Weighted cluster bounds for the Hubbard model on a chain with triangles, four-rings and three sites per cell at n = 1

Spin-½ electrons move on an infinite one-dimensional lattice with sites A, B and C in each cell. Each cell's bonds, with the far end's cell offset in brackets, are of four types:
  α: A–B
  β: B–C, A–C(1)
  γ: A–B(1)
  δ: B–A(1)
Coordination numbers are 4 for A and B, and 2 for C.

  H = −Σ_bonds t T_ij + Σ_sites U d_i,

with T_ij = Σ_σ (c†_iσ c_jσ + h.c.), n_i = n_i↑ + n_i↓ and d_i = n_i↑ n_i↓. Here t = 1 and U = 8. There is n = 1 electron per site, and e is the ground-state energy per site. How well do clusters of 2 to 8 sites, and stars, bound e from below?

Bounds are rounded outwards (lower ones down, upper ones up), and levels are rounded down unless marked “about”. Unless stated otherwise, gaps and percentages come from the printed numbers.

Single bonds. Sharing each site's terms equally among its bonds writes H − μ Σ n_i, with μ = 4, as a sum of two-site operators h.
  α, 1 per cell (1 = A, 2 = B): h = −T_12 + 2(d_1 + d_2) − (n_1 + n_2). With N = 0 to 4 electrons the lowest levels are 0, −2, −1 − √5 ≥ −3.2361, −2 and 0.
  β, 2 per cell (1 = B, 2 = C): h = −T_12 + 2 d_1 + 4 d_2 − n_1 − 2 n_2. The levels are 0, −1.5 − 0.5√5 ≥ −2.6181, −4, −1.5 − 0.5√5 ≥ −2.6181 and 0.
  γ, 1 per cell (1 = A, 2 = B): the same h as α.
  δ, 1 per cell (1 = B, 2 = A): the same h as α.
A cell has ⟨Σ n_i⟩ = 3, so e ≥ [−3.2361 + 2 × (−4) − 3.2361 − 3.2361 + 4 × 3]/3 ≥ −1.9028.

Stars. Give each site its own terms, with μ = 4, and half of each of its bonds. Its neighbours then enter through a single orbital 2, with hopping ½√(Σt²).
  A and B: Σt² = 4 × 1², so h = −T_12 + 8 d_1 − 4 n_1, with lowest levels 0, −2 − √5 ≥ −4.2361, −2 − 2√2 ≥ −4.8285, −2 − √5 ≥ −4.2361 and 0 for N = 0 to 4.
  C: Σt² = 2 × 1², so h = −√0.5 T_12 + 8 d_1 − 4 n_1, with lowest levels 0, −2 − 1.5√2 ≥ −4.1214, −2 − √6 ≥ −4.4495, −2 − 1.5√2 ≥ −4.1214 and 0 for N = 0 to 4.
So e ≥ [2 × (−4.8285) − 4.4495 + 4 × 3]/3 ≥ −0.7022.

Upper bounds come from trial states. Uncorrelated sites, filled at random so as to minimize just the on-site terms, have energy 0. A Hartree–Fock state in a quadrupled cell (local spins up to 0.48, hardly any net spin) gives e ≤ −0.3353. Matrix-product states of bond dimension 16, 40 and 100 give e ≤ −0.3786, −0.4023 and −0.4083. A gap is the distance from a lower bound to −0.4083, relative to the energy 0.4083 gained over the uncorrelated sites.

Anderson's clusters. Averaging a ground state over the lattice's symmetries keeps its energy and gives equivalent terms equal means. The equivalent sites are A ~ B. So if a cluster operator h has the same total coefficient, for each type of term, as one cell of H − μ Σ n_i, then 3e − 3μ = ⟨h⟩, which is at least the lowest level λ of h over all sectors of particle number and Sᶻ. Each bound has its own best μ, and a cluster's means refer to a mixture of the lowest states of h with the right density. Several clusters (I, II, …) may share h, and then their λ add. In equal sharing, each of them counts once for every symmetric copy that it has per cell. The table gives the lower bound on e when each total is shared equally, and when the shares are optimized. Sites are named by position, so B1 is site B of cell 1.
row | sites | shape | bonds | largest sector | equal weights | optimized | gap | seconds
(a) | A0 B1 C1; A0 B0 A1 | triangle; path | 2β 1γ; 1α 1δ | 9 | −0.9372 | −0.8488 | 108% | 0.1
(b) | A0 B0 B1 C1; A0 B0 A1 B1 | triangle, one dangling site; 4-ring | 1α 2β 1γ; 2α 1γ 1δ | 36 | −0.9557 | −0.6982 | 71% | 0.2
(c) | A0 B0 B1 C1; A0 B1 C1 A2 | triangle, one dangling site; triangle, one dangling site | 1α 2β 1γ; 2β 1γ 1δ | 36 | −1.0019 | −0.7785 | 91% | 0.3
(d) | A0 B0 A1 B1 C1 | triangle, 4-ring | 2α 2β 1γ 1δ | 100 | −0.6703 | −0.6657 | 63% | 0.1
(e) | A0 A1 B1 C1 A2 | triangle, two dangling sites | 1α 2β 1γ 1δ | 100 | −0.7460 | −0.5475 | 34% | 0.2
(f) | A0 B0 C0 A1 B1 C1 | triangle, 4-ring, one dangling site | 2α 3β 1γ 1δ | 400 | −0.6946 | −0.6589 | 61% | 0.6
(g) | A0 B0 A1 B1 C1 A2 | triangle, 4-ring, one dangling site | 2α 2β 1γ 2δ | 400 | −0.6319 | −0.5195 | 27% | 0.6
(h) | A0 B0 A1 B1 C1 B2 C2 | two triangles, 4-ring | 2α 4β 2γ 1δ | 1225 | −0.6484 | −0.5060 | 24% | 2
(i) | B0 A1 B1 A2 B2 C2 A3 | triangle, 4-ring, two dangling sites | 2α 2β 1γ 3δ | 1225 | −0.6299 | −0.4857 | 19% | 1
(j) | A0 B0 A1 B1 C1 A2 B2 C2 | two triangles, two 4-rings | 3α 4β 2γ 2δ | 4900 | −0.5634 | −0.4768 | 17% | 9
With equal weights (b), (c), (f) and (h) each lose to some smaller cluster. Optimized, (e) with 5 sites beats every equal-weight row. At equal size, optimized (e) beats (d) and (i) beats (h) despite having fewer bonds.

Number the sites as listed, from 1. Row (a) has bonds β 13 23, γ 12 in I and α 12, δ 23 in II. Its optimized weights, at μ = 3.16, round to
  h on I = −2(T_13 + T_23)/2 − T_12 + 6.51(d_1 + d_2)/2 + 8 d_3 − 2.67(n_1 + n_2)/2 − 3.16 n_3.
  h on II = −T_12 − T_23 + 0.93 d_1 + 7.63 d_2 + 0.93 d_3 − 0.18 n_1 − 3.29 n_2 − 0.18 n_3.
With 0, 1, 2, … electrons the lowest levels are about 0.00, −4.22, −7.043, −7.088, −5.37, −2.45, 2.85 on I; 0.00, −3.84, −4.938, −4.938, −4.36, −2.64, 2.19 on II. The proved minima give e ≥ [−7.0877 − 4.9385 + 3.16 × 3]/3 ≥ −0.8488.

Row (e) has bonds α 23, β 14 34, γ 13, δ 35. Its optimized weights, at μ = 4.15, round to
  h = −T_23 − 0.56 T_14 − 1.44 T_34 − T_13 − T_35 + 0.71 d_1 + 0.84 d_2 + 13.61 d_3 + 0.84 d_5 + 8 d_4 − 0.73 n_1 − 0.33 n_2 − 6.91 n_3 − 0.33 n_5 − 4.15 n_4.
The levels are about 0.00, −7.93, −12.53, −13.38, −13.96, −14.095, −14.058, −13.64, −12.62, −8.51, −0.90. The proved minimum gives e ≥ [−14.0953 + 4.15 × 3]/3 ≥ −0.5485. A separate certificate, not shown, has less rounded coefficients, and its own minimum over all particle numbers gives −0.5475.

Row (g) has bonds α 12 34, β 15 45, γ 14, δ 23 46. Its optimized weights, at μ = 4.5, round to
  h = −0.18 T_12 − 0.82 T_34 − 0.65 T_15 − 1.35 T_45 − T_14 − 0.15 T_23 − 0.85 T_46 + 1.96 d_1 + 0.32 d_2 + 1.46 d_3 + 11.51 d_4 + 0.75 d_6 + 8 d_5 − 1.42 n_1 − 0.27 n_2 − 0.84 n_3 − 6.03 n_4 − 0.44 n_6 − 4.5 n_5.
The levels are about 0.00, −7.22, −12.06, −13.34, −14.30, −14.75, −15.059, −15.013, −14.72, −14.26, −13.10, −9.42, −3.00. The proved minimum gives e ≥ [−15.0593 + 4.5 × 3]/3 ≥ −0.5198. A separate certificate with less rounded coefficients gives −0.5195.

Row (i) has bonds α 23 45, β 26 56, γ 25, δ 12 34 57. In its certificate, at μ = 4.32, h is the sum over rows of the coefficient times the average of the operators.
operators | equal share | mean at equal shares (uncertified) | optimized coefficient, rounded
T_ij on δ bonds, total −1:
  T_12, T_57 | 2/3 | 0.50 | −0.86
  T_34 | 1/3 | 0.58 | −0.14
d_i on A and B, total 16:
  d_1, d_7 | 1/3 | 0.02 | 0.22
  d_2, d_5 | 1/3 | 0.11 | 13.98
  d_3, d_4 | 1/3 | 0.06 | 1.8
n_i on A and B, total −8.64:
  n_1, n_7 | 1/3 | 1.01 | −0.21
  n_2, n_5 | 1/3 | 0.97 | −7.54
  n_3, n_4 | 1/3 | 1.02 | −0.89
The terms that leave no choice add −(T_23 + T_45)/2 − 2(T_26 + T_56)/2 − T_25 + 8 d_6 − 4.32 n_6.
The levels are about 0.00, −6.02, −10.84, −12.92, −13.66, −14.11, −14.29, −14.417, −14.415, −14.28, −13.98, −13.18, −10.82, −6.49, −1.92. The proved minimum gives e ≥ [−14.4170 + 4.32 × 3]/3 ≥ −0.4857. Equal weights let ⟨d_2⟩ exceed ⟨d_1⟩ by 0.09, and the optimum brings both to about 0.07.

Reweighting (i) gains 0.1442, or 65% of its gap at equal weights. By the unrounded bounds of separate runs, reweighting only d_i gives 21% of that gain, only n_i gives 2% and only T_ij gives under 1%. Reweighting all but d_i gives 2%, all but n_i gives 21% and all but T_ij gives 91%.

The gap 0.0774 of (i) splits among the terms of H by the difference of their uncertified means:
term | coefficient per site | mean in the bound | in the best trial state | part of the gap
T_ij on α bonds | −1/3 | 0.57763 | 0.43047 | 0.049
T_ij on β bonds | −2/3 | 0.54362 | 0.54093 | 0.002
T_ij on γ bonds | −1/3 | 0.44792 | 0.23208 | 0.072
T_ij on δ bonds | −1/3 | 0.78910 | 0.59599 | 0.064
d_i on A and B | 16/3 | 0.07137 | 0.05495 | −0.088
d_i on C | 8/3 | 0.03789 | 0.02953 | −0.022

Result: −0.4768 ≤ e ≤ −0.4083, a gap of 17%. The lower bound comes from row (j), by a separate certificate that is not shown. The best mean-field energy found, −0.3353, is too high by 0.0730 to 0.1415.